Choosing moments to bound the energy of a C₁₂H₁₀ hydrocarbon with two squares in the Pariser–Parr–Pople model

The molecule is C₁₂H₁₀, with the SMILES C=CC(C=C)=C1C=C2C1=CC2=C. Its 12 carbons, numbered in that order, have one π orbital each, and the 13 bonds are 1–2–3–4–5, 6–7–…–12, 3–6, 6–9 and 8–11. The Hamiltonian is H = −t Σ hᵢⱼ + U Σ nᵢ↑nᵢ↓ + Σ Vᵢⱼ(nᵢ − 1)(nⱼ − 1), where hᵢⱼ = Σσ (c†ᵢσ cⱼσ + h.c.) hops along a bond. Here t = 2.4 eV and U = 11.13 eV. The geometry is idealized as flat, with bonds of 1.4 Å, regular rings, radial bonds from the rings and 120° angles in the chains; 1–2–3–6, 2–3–4–5 and 2–3–6–7 are trans. The last sum has each pair of atoms once. At r Å apart, Vᵢⱼ is the Mataga–Nishimoto form U/(1 + Ur/14.4) rounded to 0.01 eV, which at the shortest distances gives 5.35 eV at 1.40 Å, 4.40 eV at 1.98 Å and 3.87 eV at 2.425 Å.

E₀ is the lowest energy of this finite lattice model with 12 π electrons. Which of 10 families of constraints raise a lower bound on it most cheaply?

Bounds are rounded outwards (lower ones down, upper ones up). Unless stated otherwise, gaps and percentages come from the printed numbers.

The Hückel levels are ±6.139, ±4.557, ±2.885, ±2.400, ±1.344 and ±0.734 eV, so 12 free electrons close a shell below a gap of 1.468 eV, at a total of −36.12 eV. With the interaction, the best determinant found, which breaks spin symmetry with |n↑ − n↓| up to 0.74, gives E₀ ≤ −19.394 eV, and a Lanczos vector of spin 0 over 853,776 determinants gives E₀ ≤ −21.857 eV. Their difference, 2.463 eV, serves as the correlation energy.

A ground state makes the matrix ⟨A†B⟩ positive semidefinite for A, B in any list of operators, and has ⟨A†(Σnᵢ − 12)⟩ = 0, so the least ⟨H⟩ under these conditions is a lower bound. The first list has 1, cᵢσ, nᵢ, nᵢ↑nᵢ↓, cᵢ↑cᵢ↓, the spins Sᵢ and their adjoints. Averaging over spin rotations and particle–hole conjugation leaves 312 unknown moments, and the bound is −36.118 eV, which up to rounding is no better than dropping the interaction. No state has the optimal moments found. They make atom 2 empty, single and double with probabilities p₀ = 0.000, p₁ = 1.000 and p₂ = 0.000, for which Cauchy–Schwarz limits √(⟨h₁₂⟩² + ⟨h₂₃⟩²) to √(8p₁)(√p₀ + √p₂) = 0.00, yet they have √(1.762² + 0.899²) = 1.98.

At atom 3 the equations of motion are
  [c₃↑, H] = −2.4c₂↑ − 2.4c₄↑ − 2.4c₆↑ + 11.13n₃↓c₃↑ + φc₃↑,
  [n₃↓c₃↑, H] = 11.13n₃↓c₃↑ + φn₃↓c₃↑ − 2.4(n₃↓c₂↑ − S⁻₃c₂↓ + c†₂↓c₃↑c₃↓) − 2.4(n₃↓c₄↑ − S⁻₃c₄↓ + c†₄↓c₃↑c₃↓) − 2.4(n₃↓c₆↑ − S⁻₃c₆↓ + c†₆↓c₃↑c₃↓),
where φ = 5.35(n₂ − 1) + 5.35(n₄ − 1) + 5.35(n₆ − 1) + 3.87(n₁ − 1) + … is the potential of the other atoms.
They suggest some of these 10 candidates, each taken together with adjoints, spin-rotated images and i ↔ j:
- Hubbard operators: nᵢ↓cᵢ↑ on the 12 atoms
- hops: Σσ c†ᵢσ cⱼσ on the 13 bonds
- singlet pairs: cᵢ↑cⱼ↓ − cᵢ↓cⱼ↑ on the 13 bonds
- spin-dressed electrons: Sᶻᵢcⱼ↑ + S⁻ᵢcⱼ↓ on the 13 bonds
- charge-dressed electrons: nᵢcⱼ↑ on the 13 bonds
- spin twists: Sᵢ×Sⱼ on the 13 bonds
- spin-dressed Hubbard operators: Sᶻᵢ(nⱼ↓ − ½)cⱼ↑ + S⁻ᵢ(nⱼ↑ − ½)cⱼ↓ on the 13 bonds
- distant spin dressings: Sᶻᵢcₖ↑ + S⁻ᵢcₖ↓ on the 15 pairs i, k two bonds apart
- distant charge dressings: nᵢcₖ↑ on the 15 pairs i, k two bonds apart
- two-site density matrices: ρ ⪰ 0 on the 13 bonds

Each round tries every candidate left. The table gives the share of the remaining gap that it closes, and in brackets the moments that it adds. Of those that close at least 2% and a third of the round's largest share, the best per added moment is kept. A row ends when its family is kept. We stop after six rounds. Figures for sets whose bounds aren't printed use unrounded values.

candidate | round 1 | round 2 | round 3 | round 4 | round 5 | round 6
Hubbard operators | 74% (96) | 63% (83)
hops | 46% (286) | 27% (286) | 19% (286) | 11% (286) | 28% (267)
singlet pairs | 42% (78) | 15% (78) | 0% (78) | 0% (78) | 0% (59) | 1% (59)
spin-dressed electrons | 0% (280) | 33% (267) | 31% (397) | 32% (633)
charge-dressed electrons | 52% (280) | 29% (267) | 37% (397)
spin twists | 0% (78) | 9% (78) | 0% (78) | 0% (78) | 4% (78) | 8% (78)
spin-dressed Hubbard operators | 0% (318) | 11% (305) | 19% (397) | 15% (633) | 15% (850) | 24% (850)
distant spin dressings | 0% (346) | 8% (346) | 16% (496) | 21% (814) | 21% (1056) | 32% (1018)
distant charge dressings | 0% (346) | 4% (346) | 20% (496) | 32% (739) | 40% (985) | 28% (947)
two-site density matrices | 33% (13)

round | added | moments | largest block | seconds for the kept set | E₀ ≥ | gap/correlation energy
1 | two-site density matrices | 325 | 13 | 0.3 | −31.370 | 386%
2 | Hubbard operators | 408 | 24 | 0.4 | −25.402 | 144%
3 | charge-dressed electrons | 805 | 50 | 0.7 | −24.083 | 90%
4 | spin-dressed electrons | 1438 | 76 | 2.8 | −23.367 | 61%
5 | hops | 1705 | 76 | 4.4 | −22.944 | 44%
6 | distant spin dressings | 2723 | 106 | 11 | −22.592 | 30%

The spin-dressed electrons work together with the two-site density matrices: they raise the bound by under 0.001 eV in round 1, but by 3.181 eV in round 2. Once the two-site density matrices are in, the gain from singlet pairs falls from 6.033 eV to 1.438 eV. Leaving one family out of the final set multiplies its gap by 1.16 (two-site density matrices), 2.1 (Hubbard operators), 1.53 (charge-dressed electrons), 1.91 (spin-dressed electrons), 1.63 (hops) and 1.48 (distant spin dressings).

Here are some uncertified moments of the optima found, beside the trial state's. Spin correlations are left out where the energy needn't fix them yet.

moment | round 1 | round 2 | round 6 | trial state
⟨n₁↑n₁↓⟩ | 0.087 | 0.109 | 0.113 | 0.118
⟨n₂↑n₂↓⟩ | 0.087 | 0.147 | 0.146 | 0.147
⟨n₃↑n₃↓⟩ | 0.050 | 0.150 | 0.162 | 0.162
⟨n₄↑n₄↓⟩ | 0.088 | 0.146 | 0.147 | 0.148
⟨n₅↑n₅↓⟩ | 0.088 | 0.101 | 0.113 | 0.118
⟨h₁₂⟩ | 1.514 | 1.526 | 1.498 | 1.554
⟨h₂₃⟩ | 1.159 | 0.922 | 0.856 | 0.771
⟨h₃₄⟩ | 1.158 | 0.962 | 0.863 | 0.780
⟨h₃₆⟩ | 0.994 | 1.051 | 1.133 | 1.206
⟨h₄₅⟩ | 1.519 | 1.486 | 1.497 | 1.553
⟨S₁·S₂⟩ | – | – | −0.450 | −0.474
⟨S₂·S₃⟩ | – | – | −0.157 | −0.123
⟨S₃·S₄⟩ | – | – | −0.157 | −0.125
⟨S₃·S₆⟩ | – | – | −0.275 | −0.291

The mean occupations per one-electron orbital, each rounded on its own, are:

level | round 1 | round 2 | round 6 | trial state
−6.139 | 1.990 | 1.983 | 1.952 | 1.949
−4.557 | 1.989 | 1.965 | 1.933 | 1.922
−2.885 | 1.908 | 1.917 | 1.880 | 1.853
−2.400 | 2.000 | 1.876 | 1.854 | 1.853
−1.344 | 1.962 | 1.746 | 1.764 | 1.768
−0.734 | 1.886 | 1.512 | 1.613 | 1.645
0.734 | 0.114 | 0.488 | 0.387 | 0.355
1.344 | 0.038 | 0.254 | 0.236 | 0.232
2.400 | 0.000 | 0.124 | 0.146 | 0.147
2.885 | 0.092 | 0.083 | 0.120 | 0.146
4.557 | 0.011 | 0.035 | 0.067 | 0.078
6.139 | 0.010 | 0.017 | 0.048 | 0.051

With the multipliers checked in interval arithmetic, the families kept give −22.592 ≤ E₀ ≤ −21.857 eV. For the plain Hubbard model on the same graph, in units of t, here is the bracket with the first list and Hubbard operators, and the share of it that one more family closes.

model | Hubbard, U = 1t | Hubbard, U = 2t | Hubbard, U = 4t
E₀ ≤ | −12.310 | −10.083 | −6.990
E₀ ≥ | −12.505 | −10.654 | −8.125
hops | 0% | 0% | 0%
singlet pairs | 0% | 0% | 0%
spin-dressed electrons | 52% | 55% | 55%
charge-dressed electrons | 19% | 16% | 15%
spin twists | 0% | 0% | 0%
spin-dressed Hubbard operators | 22% | 22% | 26%
distant spin dressings | 43% | 39% | 34%
distant charge dressings | 16% | 10% | 5%
two-site density matrices | 0% | 0% | 0%